Kambe's coupling scheme for a Heisenberg magnet on a graph of six sites and 14 bonds

Site i has spin sᵢ and spin vector Sᵢ (ħ = 1). Find the lowest eigenvalue E₀, and the fields h at which the magnetization jumps when −hΣᵢ Sᵢᶻ is added, for
  (a) H = 6S₁·S₂ + 4S₁·S₃ + 4S₁·S₄ + 3S₁·S₅ + 3S₁·S₆ + 4S₂·S₃ + 4S₂·S₄ + 3S₂·S₅ + 3S₂·S₆ − S₃·S₄ + 3S₃·S₅ + 3S₃·S₆ + 3S₄·S₅ + 3S₄·S₆, with all spins 1/2
  (b) H = −2S₁·S₂ + S₁·S₃ + S₁·S₄ + 2S₁·S₅ + 2S₁·S₆ + S₂·S₃ + S₂·S₄ + 2S₂·S₅ + 2S₂·S₆ − S₃·S₄ + 2S₃·S₅ + 2S₃·S₆ + 2S₄·S₅ + 2S₄·S₆, with all spins 1/2
  (c) H = 2S₁·S₂ + 5S₁·S₃ + 5S₁·S₄ + S₁·S₅ + S₁·S₆ + 5S₂·S₃ + 5S₂·S₄ + S₂·S₅ + S₂·S₆ + 5S₃·S₄ + S₃·S₅ + S₃·S₆ + S₄·S₅ + S₄·S₆, with all spins 1/2
  (d) H = 5S₁·S₂ + 4S₁·S₃ + 4S₁·S₄ + 2S₁·S₅ + 2S₁·S₆ + 4S₂·S₃ + 4S₂·S₄ + 2S₂·S₅ + 2S₂·S₆ + 2S₃·S₄ + 2S₃·S₅ + 2S₃·S₆ + 2S₄·S₅ + 2S₄·S₆, with spin 1/2 on sites 1, 2, 3 and 4; 1 on sites 5 and 6

(a) Let A = S₁ + S₂, B = S₃ + S₄, C = A + B, D = S₅ + S₆, S = C + D. Then
  H = 6S₁·S₂ − S₃·S₄ + 4A·B + 3C·D = A² − (5/2)B² + (1/2)C² − (3/2)D² + (3/2)S² − 15/4.
These squares commute, a group of spin p has the square p(p + 1), and only the triangle rule ties their spins. For each spin of each group, keep the least sum of the terms within it, with the spins of its two parts that reach it:
  For A, spin 0 gives 0; 1 gives 2
  For B, spin 0 gives 0; 1 gives −5
  For C, spin 0 from (1, 1) gives 2 − 5 = −3; 1 from (0, 1) gives −5 + 1 = −4; 2 from (1, 1) gives 2 − 5 + 3 = 0
  For D, spin 0 gives 0; 1 gives −3
  For S, spin 0 from (1, 1) gives −4 − 3 = −7; 1 from (1, 1) gives −4 − 3 + 3 = −4; 2 from (1, 1) gives −4 − 3 + 9 = 2; 3 from (2, 1) gives −3 + 18 = 15

So E₀ = −7 − 15/4 = −43/4, at total spin 0. Minimizing each square separately would give −47/4, 9.3% too low. The slopes of the lower convex hull of the last line are the fields: the magnetization jumps to 1 at h = 3, to 2 at h = 6 and to 3 at h = 13.

(b) With the same groups,
  H = −2S₁·S₂ − S₃·S₄ + A·B + 2C·D = −(3/2)A² − B² − (1/2)C² − D² + S² + 9/4.
The least partial sums are
  For A, spin 0 gives 0; 1 gives −3
  For B, spin 0 gives 0; 1 gives −2
  For C, spin 0 from (1, 1) gives −3 − 2 = −5; 1 from (1, 1) gives −3 − 2 − 1 = −6; 2 from (1, 1) gives −3 − 2 − 3 = −8
  For D, spin 0 gives 0; 1 gives −2
  For S, spin 0 from (1, 1) gives −6 − 2 = −8; 1 from (2, 1) gives −8 − 2 + 2 = −8; 2 from (2, 1) gives −8 − 2 + 6 = −4; 3 from (2, 1) gives −8 − 2 + 12 = 2

So E₀ = −8 + 9/4 = −23/4, at total spin 0 or 1. Minimizing each square separately would give −31/4, 35% too low. The magnetization jumps to 2 at h = 4 and to 3 at h = 6.

(c) With the same groups,
  H = 2S₁·S₂ + 5S₃·S₄ + 5A·B + C·D = −(3/2)A² + 2C² − (1/2)D² + (1/2)S² − 21/4.
The least partial sums are
  For A, spin 0 gives 0; 1 gives −3
  For B, spin 0 gives 0; 1 gives 0
  For C, spin 0 from (1, 1) gives −3; 1 from (1, 0) gives −3 + 4 = 1; 2 from (1, 1) gives −3 + 12 = 9
  For D, spin 0 gives 0; 1 gives −1
  For S, spin 0 from (0, 0) gives −3; 1 from (0, 1) gives −3 − 1 + 1 = −3; 2 from (1, 1) gives 1 − 1 + 3 = 3; 3 from (2, 1) gives 9 − 1 + 6 = 14

So E₀ = −3 − 21/4 = −33/4, at total spin 0 or 1. Minimizing each square separately would give −37/4, 12% too low. The magnetization jumps to 2 at h = 6 and to 3 at h = 11.

(d) With the same groups,
  H = 5S₁·S₂ + 2S₃·S₄ + 4A·B + 2C·D = (1/2)A² − B² + C² − D² + S² − 21/4.
The least partial sums are
  For A, spin 0 gives 0; 1 gives 1
  For B, spin 0 gives 0; 1 gives −2
  For C, spin 0 from (1, 1) gives 1 − 2 = −1; 1 from (0, 1) gives −2 + 2 = 0; 2 from (1, 1) gives 1 − 2 + 6 = 5
  For D, spin 0 gives 0; 1 gives −2; 2 gives −6
  For S, spin 0 from (1, 1) gives −2; 1 from (1, 2) gives −6 + 2 = −4; 2 from (0, 2) gives −1 − 6 + 6 = −1; 3 from (1, 2) gives −6 + 12 = 6; 4 from (2, 2) gives 5 − 6 + 20 = 19

So E₀ = −4 − 21/4 = −37/4, at total spin 1. Minimizing each square separately would give −53/4, 43% too low. The magnetization jumps to 2 at h = 3, to 3 at h = 7 and to 4 at h = 13.